Relaxation rate of a facilitated spin chain with additive rates

In equilibrium the sites of an infinite chain independently hold 0 or 1, with probabilities 2/3 and 1/3. Site i is redrawn at a rate equal to the number of the sets {i − 1, i + 1}, {i − 1, i + 2}, {i − 1, i + 3} and {i + 2, i + 3} that hold only 1's. Bound the generator's gap Δ.

All bounds are rounded outwards (lower ones down, upper ones up). The percentage after “at least” comes from the printed bounds, and is rounded down.

Minus the generator is H = Σhᵢ, where hᵢ = g(1 − average over site i), and the rate g depends on the context, which is written with a dot for that site. A site with 111 on its right is always mobile, so that string can spread to free any site, and only constants are invariant.

On 2 free sites (in parentheses) between fixed ones, the slowest blocks of H are
0(00,01)011 (and 4 more with this spectrum): [[1,−1], [−2,2]]/3, eigenvalues 0, 1
0(00,01,10,11)110: [[1,0,−1,0], [0,1,0,−1], [−2,0,4,−2], [0,−2,−4,6]]/3, characteristic polynomial x(x − 1)(3x² − 9x + 2), eigenvalues 0, (9 − √57)/6, 1, (9 + √57)/6
1(00,01,10,11)010 (and 1 more with this spectrum): [[1,0,−1,0], [0,2,0,−2], [−2,0,3,−1], [0,−4,−2,6]]/3, characteristic polynomial x(9x³ − 36x² + 35x − 6), eigenvalues 0, 0.217, 1.18, 2.61
1(00,01,10,11)101: [[1,0,−1,0], [0,2,0,−2], [−2,0,4,−2], [0,−4,−4,8]]/3, characteristic polynomial x(9x³ − 45x² + 52x − 12), eigenvalues 0, 0.308, 1.26, 3.43
1(00,01,10,11)110: [[3,0,−3,0], [0,4,0,−4], [−6,0,8,−2], [0,−8,−4,12]]/3, characteristic polynomial x(9x³ − 81x² + 190x − 72), eigenvalues 0, 0.467, 3.23, 5.30
1(01,10,11)001: [[1,0,−1], [0,1,−1], [−2,−2,4]]/3, eigenvalues 0, 1/3, 5/3

On 3 free sites, the slowest blocks of H are
0(001,010,011,100,101,110,111)100: [[1,0,0,0,−1,0,0], [0,1,−1,0,0,0,0], [0,−2,3,0,0,0,−1], [0,0,0,1,0,−1,0], [−2,0,0,0,4,0,−2], [0,0,0,−2,0,3,−1], [0,0,−2,0,−4,−2,8]]/3, characteristic polynomial x(9x² − 12x + 1)(81x⁴ − 459x³ + 747x² − 399x + 38), eigenvalues 0, (2 − √3)/3, 0.120, 0.864, (2 + √3)/3, …
1(000,001,010,011,100,101,110,111)100: [[1,0,0,0,−1,0,0,0], [0,3,0,0,0,−3,0,0], [0,0,3,−1,0,0,−2,0], [0,0,−2,6,0,0,0,−4], [−2,0,0,0,3,0,−1,0], [0,−6,0,0,0,8,0,−2], [0,0,−4,0,−2,0,7,−1], [0,0,0,−8,0,−4,−2,14]]/3, eigenvalues 0, 0.0918, 0.301, 1.13, 1.34, …
1(000,001,010,011,100,101,110,111)101: [[1,0,0,0,−1,0,0,0], [0,3,0,0,0,−3,0,0], [0,0,4,−2,0,0,−2,0], [0,0,−4,8,0,0,0,−4], [−2,0,0,0,3,0,−1,0], [0,−6,0,0,0,8,0,−2], [0,0,−4,0,−2,0,8,−2], [0,0,0,−8,0,−4,−4,16]]/3, eigenvalues 0, 0.104, 0.313, 1.19, 2.24, …

Upper bounds. A test function Σₓe^(ikx)uₓ gives Δ ≤ f/S, its Dirichlet form over its variance, per site. Below, [w] is 1 where the string w occurs and 0 elsewhere. For u = [000000] at k = 0, f sums probability × rate × |change|² over one direction of each move that contributes: 00000(1→0)011 64/19683 × 2/3 × 4; 00000(1→0)111 32/19683 × 2/3 × 1; 10000(1→0)011 32/19683 × 2/3 × 1. S is the Fourier sum of the covariances at all distances, and both come from unrounded values. The best few distinct bounds from each length of string, with k the best multiple of π/2 or π/3 for each u:
u | mean | covariance at distance 0, 1, … | k | S | f | Δ ≤
[0] | 2/3 | 2/9 | 0 | 2/9 | 8/81 | 4/9
[00] | 4/9 | 20/81, 8/81 | 0 | 4/9 | 64/729 | 16/81
[01] | 2/9 | 14/81, −4/81 | π | 22/81 | 56/729 | 28/99
[000] | 8/27 | 152/729, 80/729, 32/729 | 0 | 376/729 | 104/2187 | 13/141
[100] | 4/27 | 92/729, −16/729, −16/729 | π/2 | 124/729 | 40/729 | 10/31
[0000] | 16/81 | 1040/6561, 608/6561, 320/6561, 128/6561 | 0 | 3152/6561 | 160/6561 | 10/197
[00000] | 32/243 | 0.114, 0.0704, 0.0412, 0.0217, … | 0 | 7840/19683 | 320/19683 | 2/49
[000000] | 64/729 | 0.0801, 0.0508, 0.0313, 0.0183, … | 0 | 163648/531441 | 640/59049 | 90/2557
Optimizing u on 2, 3, 7, 9 sites (2, 4, 64, 256 parameters, 0.3 s) gives Δ ≤ 0.195, 0.0864, 0.0201, 0.0154 at k = 0.

Lower bounds. Let εₘ be the least nonzero level of m consecutive terms with the worst fixed boundary. Terms more than 3 apart commute, so their products are ≥ 0, and ‖h‖ ≤ 4. Squaring the block and adding its translates, as Knabe did, then gives Δ ≥ (mεₘ − 3² × 4)/(m − 3), which no length below makes positive. More flexibly, a semidefinite program makes Σᵢⱼhᵢhⱼ/(m − |i − j|) − γΣhᵢ/m + Y⊗1 − 1⊗Y ≥ 0 on the block, where Y acts on the excited states of m − 1 terms, within each class of strings that they connect. Over all translates Y cancels and only distant products are missing, so H² ≥ γH and Δ ≥ γ.
m | largest matrix | εₘ ≥ | that boundary | unknowns in Y | γ | seconds
4 | 16 | 0.0343 | 0…010 | 301 | fails (≈ −0.71) | 0.1
5 | 32 | 0.0224 | 0…011 | 1460 | fails (≈ −0.40) | 1
6 | 64 | 0.0234 | 0…011 | – | not run | 0.04
7 | 128 | 0.0298 | 0…110 | – | not run | 0.09
8 | 256 | 0.0243 | 0…110 | – | not run | 0.4

So Δ ≤ 0.0154, and none of these lower bounds is positive. The level ε₈ exceeds Δ by at least 57%.